Onsager's bound for 66 line charges in an anisotropic harmonic trap

66 classical line charges (or point vortices) move in a plane: 40 of kind A (charge q = 1), 20 of kind B (charge q = 4) and 6 of kind C (charge q = 13). A pair at distance r has the energy −qq′ ln r, and the trap gives each particle q(x² + 9y²)/2. Enclose the lowest energy E₀.

Bounds are rounded outwards (lower ones down, upper ones up). Gaps come from the printed bounds.

Onsager's idea is to smear each charge over a disc of radius a. By Newton's theorem that can only lower the repulsions, and it adds the self-energy q²(1/8 − ½ ln a). The result is a charged fluid, whose energy is convex in its density, so it can't lie below the fluid's equilibrium.

The fluid. A uniform ellipse with charge Q = 198 and semi-axes X, Y has the inner field 2Q(x/X, y/Y)/(X + Y). To cancel the trap it needs X(X + Y) = 396 and Y(X + Y) = 44. So (X + Y)² = 440, X = 18.8786 and Y = 2.0976. Its energy is Q²[3/8 − ½ ln((X + Y)/2)] = 39204[3/8 − ¼ ln(110)] = −31367.908.

Smearing also raises a particle's trap energy by (5/4)qa². The two costs are least at a² = (1/5)q, when the disc has the fluid's density, and then total q²(3/8 − ½ ln a). The table uses the unrounded a.
kind | a | cost each | cost in all
A | 0.4472 | 0.77736 | 31.094
B | 0.8944 | 6.89257 | 137.851
C | 1.6125 | 23.00464 | 138.028
Subtracting 306.973 gives E₀ ≥ −31674.89.

The best of 300 numerical descents gives −31674.89 ≤ E₀ ≤ −31670.95. Smearing adds 68.70 to each of its second moments Σqx², which the table compares with the fluid's.
axis | fluid's edge | farthest particle | fluid's moment | crystal's | smeared crystal's
x | 18.88 | 17.71 | 17642 | 17560 | 17629
y | 2.10 | 1.78 | 217.8 | 150.5 | 219.2

Overlapping discs account for 10.1% of the gap (uncertified, from unrounded values): 23 AA pairs within 0.89, the closest at 0.72 (0.8%); 26 AB pairs within 1.34, the closest at 1.16 (0.8%); 22 AC pairs within 2.06, the closest at 1.82 (1.9%); 12 BB pairs within 1.79, the closest at 1.46 (3.5%); 14 BC pairs within 2.51, the closest at 2.26 (3.1%) and 1 CC pair within 3.22, the closest at 3.12 (under 0.1%). The rest is the smeared crystal's energy above the fluid's. Relative to Σq² = 1374, the gap is 0.29%. Other shapes, each at its best size, do no better:
smearing | lower bound | gap
hollow rings | −31741.3 | 5.1%
Gaussian clouds | −31701.5 | 2.2%
discs of one radius, 1.178 | −31770.6 | 7.3%